Two-electron density-matrix bounds for quartet CaAs at 3.4 Å, (7e, 8o)

The bond is stretched from 2.87 to 3.4 Å. H is the Coulomb Hamiltonian of 7 electrons in the 8 natural orbitals of a ⁴A₂ CASSCF/cc-pVDZ solution, with 23 inner orbitals (12 a₁, 1 a₂, 5 b₁, 5 b₂) kept full. This finite model is defined by its integrals in double precision, and its lower bounds say nothing about the continuum.

Orbitals (C2v labels; main atomic weights; outer means beyond the valence shells):
1 (a₁): As 4sσ
2 (a₁): σ; As 4p 68%, Ca 4s 23%
3 (a₁): σ*; Ca 4s 63%, As 4p 18%
4 (b₁), 5 (b₂): As 4pπ
6 (a₁): partly outer σ
7 (b₁), 8 (b₂): outer As dπ

The determinant Φ with occupations |22111000⟩ and unpaired spins up lies at −2910.9202 hartree. E is H's lowest quartet eigenvalue, in millihartree (mEh) from there, and −E will be called the correlation energy. How closely does each positivity condition bound E, and what does it forbid?

Energy bounds are rounded outwards (lower ones down, upper ones up). The gaps and percentages that follow come from the printed numbers, and are rounded down where marked ≥.

⟨H⟩ is linear in the one- and two-electron density matrices (the moments), so its minimum under conditions that every state obeys is a lower bound, here certified in interval arithmetic. The minimizing moments are called the optimum. With annihilators a, occupations n = a†a and their total N, ⟨B†B⟩ ≥ 0 for any linear combination B of monomials aa (D), a†a† (Q) or a†a (G). For aaa (T1) or a†aa (T2), the three-electron terms cancel in ⟨B†B + BB†⟩ ≥ 0. With S_z = S = 3/2, the sum rules are ⟨X(N↑ − 5)⟩ = ⟨X(N↓ − 2)⟩ = ⟨XS₊⟩ = 0 for X = 1 or a†a. They fix 10 ↑↑, 10 ↑↓ and 1 ↓↓ electron pairs, and 3, 18 and 15 hole pairs. The 876 distinct moments fill blocks of these sizes.
operators | A₁ | A₂ | B₁ | B₂
D, Q, ΔS_z = 0 | 24 | 8 | 16 | 16
D, Q, ΔS_z = ±1 | 8 | 4 | 8 | 8
G, ΔS_z = 0 | 48 | 16 | 32 | 32
G, ΔS_z = ±1 | 24 | 8 | 16 | 16
T1, ΔS_z = ±1/2 | 64 | 48 | 56 | 56
T1, ΔS_z = ±3/2 | 12 | 16 | 14 | 14
T2, ΔS_z = ±1/2 | 224 | 144 | 184 | 184
T2, ΔS_z = ±3/2 | 64 | 48 | 56 | 56

H couples Φ by V = 32 mEh to a function with occupations |21111100⟩ that lies Δ = 325 above it, so those two alone reach about Δ/2 − √(V² + Δ²/4) = −3.1. Full CI (352 ⁴A₂ functions) gives a state Ψ with the leading weights |22111000⟩ 0.956, |21111100⟩ 0.0085, |20111200⟩ 0.0073, |12111100⟩ 0.0040, |11121010⟩ 0.0036, |11112001⟩ 0.0036 and occupations 1.983, 1.952, 1.001, 1.000, 1.000, 0.038, 0.013, 0.013. Ψ proves E ≤ −38.2539 and is numerically exact, so a lower bound's gap to that is its own slack. Among cheaper upper bounds, CISD (83 functions) gives −37.40, CISDT (220 functions) gives −38.057 and CISDTQ (330 functions) gives −38.2535, with excitations counted by orbital occupations.

In the ladder, Pauli caps each spin orbital at one electron. An eigenvalue is the least value of a condition's mean square over B with coefficients of norm 1, and the last column has those below −10⁻⁵ of the next two conditions, at each optimum.
conditions | E ≥ | gap | gap over −E | seconds | eigenvalues
D | −1725 | 1686.7461 | 4409% | 0.9 | Q −2.3, G −9.2
D+Pauli | −956 | 917.7461 | 2399% | 0.8 | Q −1.0, G −3.5
DQ | −142.7 | 104.4461 | 273% | 0.8 | G −0.38, T1 −0.14
DG | −46.93 | 8.6761 | 23% | 1.3 | Q −0.010, T1 −0.014
DQG | −43.55 | 5.2961 | 14% | 1.4 | T1 −0.0055, T2 −0.012
DQG+T1 | −40.42 | 2.1661 | 5.7% | 3.0 | T2 −0.0036
DQG+T2 | −38.3159 | 0.0620 | 0.16% | 15 | T1 −0.00002
DQG+T1+T2 | −38.3151 | 0.0612 | 0.16% | 16 | –

D alone lets orbital 1 [As 4sσ] hold 3.18 electrons, and Pauli closes 46% of the D gap.

The D+Pauli optimum violates Q, for example on orbitals 2 [σ] and 3 [σ*]. For B = a†₂↑a†₃↑, B†B = (1−n₂↑)(1−n₃↑) = 1 − n₂↑ − n₃↑ + n₂↑n₃↑ has the rounded mean 0.000 in Ψ, but −0.984 in that optimum. In all, Q closes 89% of the D+Pauli gap. Imposing this inequality alone gives E ≥ −943, or 1.6% of the gain from Q. All of Q on these 2 orbitals gives E ≥ −928, or 3.4% of that gain.

The DQ optimum violates G, for example on orbitals 3 [σ*] and 4 [As 4pπ]. For B = a†₃↑a₄↓, B†B = (1−n₃↑)n₄↓ = n₄↓ − n₃↑n₄↓ has the mean 0.001 in Ψ, but −0.038 in that optimum. In all, G closes 95% of the DQ gap. Imposing this inequality alone gains next to nothing. All of G on these 2 orbitals gives E ≥ −142.2, or 0.5% of the gain from G.

The DG optimum violates Q, for example on orbitals 4, 5 [As 4pπ]. For B = a†₄↑a†₅↑, B†B = (1−n₄↑)(1−n₅↑) = 1 − n₄↑ − n₅↑ + n₄↑n₅↑ has the mean 0.0007 in Ψ, but −0.0020 in that optimum. In all, Q closes 39% of the DG gap. Imposing this inequality alone gives E ≥ −46.89, or 1.2% of the gain from Q. All of Q on these 2 orbitals gives E ≥ −46.89, or 1.2% of that gain.

The DQG optimum violates T1, for example on orbitals 1 [As 4sσ], 4 [As 4pπ], 6 [partly outer σ] and 7 [outer As dπ]. Take B₁ = a₇↑a₆↑a₄↓ and B₂ = a₇↑a₄↑a₁↓ (braces are anticommutators).
rounded mean of | Ψ | DQG
{B₁†, B₁} = n₄↓n₆↑n₇↑ + (1−n₄↓)(1−n₆↑)(1−n₇↑) = 1 − n₄↓ − n₆↑ − n₇↑ + n₄↓n₆↑ + n₄↓n₇↑ + n₆↑n₇↑ | 0.9680 | 0.9628
{B₂†, B₂} = n₁↓n₄↑n₇↑ + (1−n₁↓)(1−n₄↑)(1−n₇↑) | 0.0033 | −0.0005
{B₁†, B₂} = [n₇↑ + (1−n₇↑)]a†₄↓a†₆↑a₄↑a₁↓ = a†₄↓a†₆↑a₄↑a₁↓ | 0.0291 | 0.0387
The last column's −0.0005 for B₂ is already impossible, and the cross term makes it worse. For B = B₁ − 15B₂, ⟨B†B + BB†⟩ = 0.9628 − 225×0.0005 − 30×0.0387 = −0.3107, against 0.8375 in Ψ. In all, T1 closes 59% of the DQG gap. Imposing this 2×2 block alone gives E ≥ −43.52, or 1.0% of the gain from T1. All of T1 on these 4 orbitals gives E ≥ −43.48, or 2.2% of that gain.

The DQG optimum violates T2, for example on orbitals 1 [As 4sσ], 4 [As 4pπ], 6 [partly outer σ] and 7 [outer As dπ]. Take B₁ = a†₁↓a₇↑a₆↑ and B₂ = a†₄↓a₇↑a₄↑.
rounded mean of | Ψ | DQG
{B₁†, B₁} = (1−n₁↓)n₆↑n₇↑ + n₁↓(1−n₆↑)(1−n₇↑) = n₁↓ − n₁↓n₆↑ − n₁↓n₇↑ + n₆↑n₇↑ | 0.9622 | 0.9674
{B₂†, B₂} = n₄↑(1−n₄↓)n₇↑ + (1−n₄↑)n₄↓(1−n₇↑) | 0.0030 | 0.0006
{B₁†, B₂} = −[n₇↑ + (1−n₇↑)]a†₄↓a†₆↑a₄↑a₁↓ = −a†₄↓a†₆↑a₄↑a₁↓ | −0.0291 | −0.0387
In the last column the cross term's size exceeds the Cauchy–Schwarz limit √(0.9674×0.0006) = 0.0241. For B = B₁ + 17B₂, ⟨B†B + BB†⟩ = 0.9674 + 289×0.0006 − 34×0.0387 = −0.1750, against 0.8398 in Ψ. In all, T2 closes 99% of the DQG gap. Imposing this 2×2 block alone gains next to nothing. All of T2 on these 4 orbitals gives E ≥ −43.49, or 1.1% of the gain from T2.

The DQG+T1 optimum violates T2, for example on orbitals 4, 5 [As 4pπ] and 7, 8 [outer As dπ]. Take B₁ = a†₅↑a₅↓a₄↑, B₂ = a†₈↑a₇↑a₅↓ and B₃ = a†₇↓a₈↓a₅↓.
rounded mean of | Ψ | DQG+T1
{B₁†, B₁} = n₄↑(1−n₅↑)n₅↓ + (1−n₄↑)n₅↑(1−n₅↓) = n₅↑ − n₄↑n₅↑ + n₄↑n₅↓ − n₅↑n₅↓ | 0.00560 | 0.00610
{B₂†, B₂} = n₅↓n₇↑(1−n₈↑) + (1−n₅↓)(1−n₇↑)n₈↑ | 0.00545 | 0.00416
{B₃†, B₃} = n₅↓(1−n₇↓)n₈↓ + (1−n₅↓)n₇↓(1−n₈↓) | 0.00335 | 0.00362
{B₁†, B₂} = −[n₅↓ + (1−n₅↓)]a†₄↑a†₈↑a₇↑a₅↑ = −a†₄↑a†₈↑a₇↑a₅↑ | −0.00346 | −0.00433
{B₁†, B₃} = −[n₅↓ + (1−n₅↓)]a†₄↑a†₇↓a₈↓a₅↑ = −a†₄↑a†₇↓a₈↓a₅↑ | 0.00000 | −0.00009
{B₂†, B₃} = [n₅↓ + (1−n₅↓)]a†₇↑a†₇↓a₈↓a₈↑ = a†₇↑a†₇↓a₈↓a₈↑ | 0.00198 | 0.00255
For B = 2B₁ + 3B₂ − 2B₃, the last column gives ⟨B†B + BB†⟩ = 4×0.00610 + 9×0.00416 + 4×0.00362 − 12×0.00433 + 8×0.00009 − 12×0.00255 = −0.00552, against 0.01957 in Ψ. In all, T2 closes 97% of the DQG+T1 gap. Imposing this 3×3 block alone gains next to nothing. All of T2 on these 4 orbitals gives E ≥ −40.34, or 3.8% of the gain from T2.

The optima's moments, here and above, are uncertified. In this selection, n with no arrow counts both spins, and S is an orbital's spin.
rounded mean of | Ψ | DQG+T1+T2 | DQG+T1 | DQG | DQ
n₁ | 1.983 | 1.983 | 1.982 | 1.978 | 1.908
n₂ | 1.952 | 1.951 | 1.939 | 1.933 | 1.573
n₃ | 1.001 | 1.001 | 1.003 | 1.004 | 1.001
n₄, n₅ | 1.000 | 1.000 | 1.004 | 1.005 | 1.097
n₆ | 0.038 | 0.038 | 0.043 | 0.046 | 0.173
n₇, n₈ | 0.013 | 0.013 | 0.013 | 0.015 | 0.076
a†₆↑a†₆↓a₂↓a₂↑ | −0.084 | −0.084 | −0.087 | −0.093 | −0.203
a†₇↑a†₇↓a₂↓a₂↑ | −0.036 | −0.037 | −0.039 | −0.035 | −0.098
a†₆↑a†₆↓a₁↓a₁↑ | −0.021 | −0.021 | −0.023 | −0.028 | −0.046
S₄·S₅ | 0.246 | 0.246 | 0.243 | 0.241 | 0.189
S₃·S₄ | 0.245 | 0.245 | 0.243 | 0.242 | 0.099

So −38.3151 ≤ E ≤ −38.2539. CISD provably holds at least 37.40/43.55 ≥ 85.8% of the correlation energy by DQG, and 37.40/38.3151 ≥ 97.6% by DQG+T1+T2.